Envelope bounds from Coulomb and oscillator tangents

A particle in three dimensions has H = −∇² + V with V = −1/(2√r) (ħ²/2m = 1). E(n, ℓ) is the level with n radial nodes and angular momentum ℓ. Enclose E(0, 0), E(1, 0) and E(1, 2).

Bounds are rounded outwards (lower ones down, upper ones up). Percentage gaps come from the rounded numbers as printed.

Here V′ = 1/(4r^(3/2)), and
  (r²V′)′ = 1/(8√r) ≥ 0
  (V′/r)′ = −5/(8r^(7/2)) ≤ 0
So V is convex in −1/r and concave in r². It lies above each tangent A − Z/r, with levels A − Z²/(2n + 2ℓ + 2)², and below each tangent B + ω²r², with levels B + ω(4n + 2ℓ + 3).

E(0, 0). The best Coulomb contact solves r³V′ = 2, near r = 4.00. At r = 4, Z = r²V′ = 1/2 and A = V + rV′ = −1/8, so E ≥ −1/8 − (1/4)² = −3/16 = −0.1875. For the oscillator r³V′ = 9/2 near 6.87. At r = 25/4, ω² = V′/(2r) = 4/3125 and B = V − rV′/2 = −1/4, so E ≤ −1/4 + 3√(4/3125) = 6√5/125 − 1/4 < −0.1426.

E(1, 0). The best Coulomb contact solves r³V′ = 8, near r = 10.1. At r = 9, Z = r²V′ = 3/4 and A = V + rV′ = −1/12, so E ≥ −1/12 − (3/16)² = −91/768 > −0.1185. For the oscillator r³V′ = 49/2 near 21.3. At r = 25, ω² = V′/(2r) = 1/25000 and B = V − rV′/2 = −1/8, so E ≤ −1/8 + 7√(1/25000) = 7√10/500 − 1/8 < −0.0807.

E(1, 2). The best Coulomb contact solves r³V′ = 32, near r = 25.4. At r = 25, Z = r²V′ = 5/4 and A = V + rV′ = −1/20, so E ≥ −1/20 − (5/32)² = −381/5120 > −0.0745. For the oscillator r³V′ = 121/2 near 38.8. At r = 36, ω² = V′/(2r) = 1/62208 and B = V − rV′/2 = −5/48, so E ≤ −5/48 + 11√(1/62208) = 11√3/432 − 5/48 < −0.0600.

The bounds, and their gap as a share of the state's kinetic energy, are
level | lower | upper | numerical (uncertified) | kinetic energy (uncertified) | gap
E(0, 0) | −0.1875 | −0.1426 | −0.17384 | 0.0579 | 78%
E(1, 0) | −0.1185 | −0.0807 | −0.10445 | 0.0348 | 109%
E(1, 2) | −0.0745 | −0.0600 | −0.07017 | 0.0234 | 62%